Three lower bounds compared for a Coulomb-plus-quadratic potential in four dimensions

(a) A particle in four dimensions has H = −∇² + V with V = r²/5 − 2/r (ħ²/2m = 1). E₀ is its lowest energy with angular momentum ℓ = 2. Bound E₀ by a solvable potential, by a factorization and by Temple's inequality.
(b) As in (a), with V = r²/5 − 16/r.

Bounds are rounded outwards (lower ones down, upper ones up), and energy variances are rounded up. Gaps, percentages and ratios of misses come from the rounded numbers as printed.

(a) Writing ψ = r²Yf(r), with Y a spherical harmonic, makes f a radial function in 8 dimensions, with ∇²f = f″ + 7f′/r and weight r⁷.

The Coulomb potential V₀ = −21/(2r) has levels eₙ = −441/(4(2n + 7)²). Since
  r(V − V₀ − 23/5) = r³/5 − 23r/5 + 17/2 = (r − 14/5)²(r/5 + 43/50) + (13/50)(r − 13/5)² ≥ 0
min–max gives E₀ ≥ −9/4 + 23/5 = 47/20.

For real W(r), integrating ‖f′ + Wf‖² by parts gives H = A†A + U, with A = d/dr + W and U = V + div W − W², where div W = W′ + 7W/r (it is enough to treat f that vanish near r = 0). As A†A ≥ 0, E₀ ≥ inf U, and a number lies under U if the difference can be written with no negative term. With W = br + a, U = (1/5 − b²)r² − 2abr + 8b − a² + (7a − 2)/r, and inf U is largest near a = 0.286 and b = 0.400. For W = 2r/5 + 2/7,
  div W = 16/5 + 2/r and W² = 4r²/25 + 8r/35 + 4/49
  U = r²/25 − 8r/35 + 764/245
  U − 684/245 = r²/25 − 8r/35 + 16/49 = (1/25)(r − 20/7)² ≥ 0
so E₀ ≥ 684/245 > 2.791.

Let E₁ be the next level in this sector. The isotonic potential V₀ = 49r²/256 − 11/(4r²) has levels eₙ = (7/16)(4n + 7). Since
  r²(V − V₀ + 3/8) = 11r⁴/1280 + 3r²/8 − 2r + 11/4 = (4/11)(r − 11/4)² + 11r⁴/1280 + r²/88 ≥ 0
min–max gives E₁ ≥ 77/16 − 3/8 = 71/16 > 13/3. If E₁ ≥ ρ, then (H − E₀)(H − ρ) ≥ 0, so a state of mean energy η < ρ and variance σ² gives Temple's bounds η − σ²/(ρ − η) ≤ E₀ ≤ η.

For f = φ = r^(3/2) e^(−2r), (H + 4)f = (r²/5 + 18/r − 45/(4r²))φ. Averaging over the normalized φ², ⟨rⁿ⁺¹⟩/⟨rⁿ⟩ = (n + 11)/4, so ⟨1/r⁴⟩ = 16/315, ⟨1/r³⟩ = 4/45, ⟨1/r²⟩ = 8/45, ⟨1/r⟩ = 2/5, ⟨r⟩ = 11/4, ⟨r²⟩ = 33/4 and ⟨r⁴⟩ = 3003/32. Then
  (f, (H + 4)f) = ⟨r²/5 + 18/r − 45/(4r²)⟩ = 33/20 + 36/5 − 2 = 137/20
  ‖(H + 4)f‖² = ⟨r⁴/25 + 36r/5 − 9/2 + 324/r² − 405/r³ + 2025/(16r⁴)⟩ = 3003/800 + 99/5 − 9/2 + 288/5 − 36 + 45/7 = 263661/5600
so η = −4 + 137/20 = 57/20 and σ² = 263661/5600 − (137/20)² = 179/1120. Thus E₀ ≥ 57/20 − (179/1120)/(13/3 − 57/20) = 68337/24920 > 2.742.

So 2.791 ≤ E₀ ≤ 2.850, a gap of 3.0% of the kinetic energy (2.00). Numerically (uncertified) E₀ ≈ 2.8135. On the same scale the lower bounds 2.350, 2.791 and 2.742 miss it by 23%, 1.1% and 3.6%, and the upper by 1.8%. Here the factorization comes 0.0715/0.0225 ≈ 3.2 times closer than Temple's inequality.

(b) The Coulomb potential V₀ = −35/(2r) has levels eₙ = −1225/(4(2n + 7)²). Since
  r(V − V₀ − 36/25) = r³/5 − 36r/25 + 3/2 = (1/5)r(r − 5/3)² + (2/3)(r − 3/2)² + r/225 ≥ 0
min–max gives E₀ ≥ −25/4 + 36/25 = −481/100.

With W = br + a, U = (1/5 − b²)r² − 2abr + 8b − a² + (7a − 16)/r, and inf U is largest near a = 2.29 and b = 0.129. For W = r/8 + 16/7,
  div W = 1 + 16/r and W² = r²/64 + 4r/7 + 256/49
  U = 59r²/320 − 4r/7 − 207/49
  U + 13493/2891 = 59r²/320 − 4r/7 + 1280/2891 = (59/320)(r − 640/413)² ≥ 0
so E₀ ≥ −13493/2891 > −4.668.

The Coulomb potential V₀ = −21/r has levels eₙ = −441/(2n + 7)². Since
  r(V − V₀ − 16/5) = r³/5 − 16r/5 + 5 = (1/5)r(r − 2)² + (4/5)(r − 5/2)² ≥ 0
min–max gives E₁ ≥ −49/9 + 16/5 = −101/45 > −7/3.

For f = φ = e^(−5r/2), (H + 25/4)f = (r²/5 + 3/(2r))φ. Averaging over the normalized φ², ⟨rⁿ⁺¹⟩/⟨rⁿ⟩ = (n + 8)/5, so ⟨1/r²⟩ = 25/42, ⟨1/r⟩ = 5/7, ⟨r⟩ = 8/5, ⟨r²⟩ = 72/25 and ⟨r⁴⟩ = 1584/125. Then
  (f, (H + 25/4)f) = ⟨r²/5 + 3/(2r)⟩ = 72/125 + 15/14 = 2883/1750
  ‖(H + 25/4)f‖² = ⟨r⁴/25 + 3r/5 + 9/(4r²)⟩ = 1584/3125 + 24/25 + 75/56 = 491079/175000
so η = −25/4 + 2883/1750 = −16109/3500 and σ² = 491079/175000 − (2883/1750)² < 0.0922. Thus E₀ ≥ −16109/3500 − 0.0922/(−7/3 + 16109/3500) > −4.644.

So −4.644 ≤ E₀ ≤ −4.602, a gap of 0.67% of the kinetic energy (6.27). Numerically (uncertified) E₀ ≈ −4.6148. On the same scale the lower bounds −4.810, −4.668 and −4.644 miss it by 3.1%, 0.85% and 0.47%, and the upper by 0.20%. Here Temple's inequality comes 0.0532/0.0292 ≈ 1.8 times closer than the factorization.